Squares of differential operators for a quartic dispersion

(a) On the line, with p = −i d/dx, let H = p⁴ + p² + (1/2)x⁴ + 3x². Enclose E₀, the infimum of ⟨H⟩.
(b) As in (a), with H = p⁴ + p² + 2x⁴ + 3x².
(c) As in (a), with H = p⁴ + p² + 3x⁴ + 3x².

Bounds are rounded outwards (lower ones down, upper ones up). Gaps and percentages come from the rounded numbers as printed.

(a) H is real, so take ψ real. Products are reduced by parts: ∫fψψ′ = −½∫f′ψ², ∫fψ′ψ″ = −½∫f′ψ′² and ∫fψψ″ = ∫(½f″ψ² − fψ′²).

The squares
  ‖ψ″ + (3/5)ψ‖² = ⟨p⁴ − (6/5)p² + 9/25⟩
  (1/2)‖x²ψ − (3/5)ψ‖² = ⟨(1/2)x⁴ − (3/5)x² + 9/50⟩
  (11/5)‖ψ′ + (14/11)xψ‖² = ⟨(11/5)p² + (196/55)x² − 14/5⟩
  (2/55)‖xψ‖² = ⟨(2/55)x²⟩
add up to ⟨H − 113/50⟩, so E₀ ≥ 113/50 = 2.26.

Mixing xψ′ into the squares does better:
  ‖ψ″ + (7/10)x²ψ + (47/40)xψ′ + (33/40)ψ‖² = ⟨p⁴ − (31/1600)px²p − (113/40)p² + (49/100)x⁴ − (21/16)x² + 889/800⟩
  (1/100)‖x²ψ + (1/4)xψ′ − (11/4)ψ‖² = ⟨(1/1600)px²p + (1/100)x⁴ − (1/16)x² + 33/400⟩
  (3/160)‖xψ′ + (2/3)ψ‖² = ⟨(3/160)px²p − 1/240⟩
  (153/40)‖ψ′ + (163/153)xψ‖² = ⟨(153/40)p² + (26569/6120)x² − 163/40⟩
  (103/3060)‖xψ‖² = ⟨(103/3060)x²⟩
These add up to ⟨H − 277/96⟩, so E₀ ≥ 277/96 > 2.885.

The state e^(−x²/2) has ⟨p⁴⟩ = 3/4, ⟨p²⟩ = 1/2, ⟨x⁴⟩ = 3/4 and ⟨x²⟩ = 1/2, so E₀ ≤ 3/4 + 1/2 + 3/8 + 3/2 = 25/8 = 3.125.

The state (1 − x²/8)e^(−3x²/8) has ⟨p⁴⟩ = 2115/2624, ⟨p²⟩ = 175/328, ⟨x⁴⟩ = 236/369 and ⟨x²⟩ = 58/123, so E₀ ≤ 2115/2624 + 175/328 + 118/369 + 58/41 = 72595/23616 < 3.074.

So 2.885 ≤ E₀ ≤ 3.074, a gap of 6.2% of the height above the least value of H's Weyl symbol (3.06). Numerically (uncertified) E₀ ≈ 3.0597. On the same scale the lower bounds 2.260 and 2.885 miss it by 26% and 5.7%, and the upper bounds 3.125 and 3.074 by 2.1% and 0.47%.

(b) The squares
  ‖ψ″ + (3/4)ψ‖² = ⟨p⁴ − (3/2)p² + 9/16⟩
  2‖x²ψ − (3/8)ψ‖² = ⟨2x⁴ − (3/2)x² + 9/32⟩
  (5/2)‖ψ′ + (13/10)xψ‖² = ⟨(5/2)p² + (169/40)x² − 13/4⟩
  (11/40)‖xψ‖² = ⟨(11/40)x²⟩
add up to ⟨H − 77/32⟩, so E₀ ≥ 77/32 > 2.406.

Mixing xψ′ into the squares does better:
  ‖ψ″ + (7/5)x²ψ + (33/20)xψ′ + (19/20)ψ‖² = ⟨p⁴ − (31/400)px²p − (71/20)p² + (49/25)x⁴ − (427/100)x² + 427/200⟩
  (1/25)‖x²ψ + xψ′ − (3/4)ψ‖² = ⟨(1/25)px²p + (1/25)x⁴ − (9/50)x² + 21/400⟩
  (3/80)‖xψ′ + (1/3)ψ‖² = ⟨(3/80)px²p − 1/120⟩
  (91/20)‖ψ′ + (116/91)xψ‖² = ⟨(91/20)p² + (3364/455)x² − 29/5⟩
  (103/1820)‖xψ‖² = ⟨(103/1820)x²⟩
These add up to ⟨H − 869/240⟩, so E₀ ≥ 869/240 > 3.620.

The state e^(−2x²/3) has ⟨p⁴⟩ = 4/3, ⟨p²⟩ = 2/3, ⟨x⁴⟩ = 27/64 and ⟨x²⟩ = 3/8, so E₀ ≤ 4/3 + 2/3 + 27/32 + 9/8 = 127/32 < 3.969.

The state (1 + x²/2)e^(−x²) has ⟨p⁴⟩ = 105/83, ⟨p²⟩ = 55/83, ⟨x⁴⟩ = 537/1328 and ⟨x²⟩ = 127/332, so E₀ ≤ 105/83 + 55/83 + 537/664 + 381/332 = 2579/664 < 3.885.

So 3.620 ≤ E₀ ≤ 3.885, a gap of 6.9% of the height above the least value of H's Weyl symbol (3.83). Numerically (uncertified) E₀ ≈ 3.8303. On the same scale the lower bounds 2.406 and 3.620 miss it by 37% and 5.5%, and the upper bounds 3.969 and 3.885 by 3.6% and 1.4%.

(c) The squares
  ‖ψ″ + (2/3)ψ‖² = ⟨p⁴ − (4/3)p² + 4/9⟩
  3‖x²ψ − (1/3)ψ‖² = ⟨3x⁴ − 2x² + 1/3⟩
  (7/3)‖ψ′ + (10/7)xψ‖² = ⟨(7/3)p² + (100/21)x² − 10/3⟩
  (5/21)‖xψ‖² = ⟨(5/21)x²⟩
add up to ⟨H − 23/9⟩, so E₀ ≥ 23/9 > 2.555.

Mixing xψ′ into the squares does better:
  ‖ψ″ + (43/25)x²ψ + (46/25)xψ′ + ψ‖² = ⟨p⁴ − (34/625)px²p − (96/25)p² + (1849/625)x⁴ − (3784/625)x² + 13/5⟩
  (26/625)‖x²ψ + (11/13)xψ′ − (25/26)ψ‖² = ⟨(242/8125)px²p + (26/625)x⁴ − (116/625)x² + 47/650⟩
  (8/325)‖xψ′ + (11/8)ψ‖² = ⟨(8/325)px²p + 33/2600⟩
  (121/25)‖ψ′ + (167/121)xψ‖² = ⟨(121/25)p² + (27889/3025)x² − 167/25⟩
  (62/3025)‖xψ‖² = ⟨(62/3025)x²⟩
These add up to ⟨H − 799/200⟩, so E₀ ≥ 799/200 = 3.995.

The state e^(−3x²/4) has ⟨p⁴⟩ = 27/16, ⟨p²⟩ = 3/4, ⟨x⁴⟩ = 1/3 and ⟨x²⟩ = 1/3, so E₀ ≤ 27/16 + 3/4 + 1 + 1 = 71/16 < 4.438.

The state (1 + x²/2)e^(−x²) has ⟨p⁴⟩ = 105/83, ⟨p²⟩ = 55/83, ⟨x⁴⟩ = 537/1328 and ⟨x²⟩ = 127/332, so E₀ ≤ 105/83 + 55/83 + 1611/1328 + 381/332 = 5695/1328 < 4.289.

So 3.995 ≤ E₀ ≤ 4.289, a gap of 7.0% of the height above the least value of H's Weyl symbol (4.23). Numerically (uncertified) E₀ ≈ 4.2292. On the same scale the lower bounds 2.555 and 3.995 miss it by 40% and 5.5%, and the upper bounds 4.438 and 4.289 by 4.9% and 1.4%.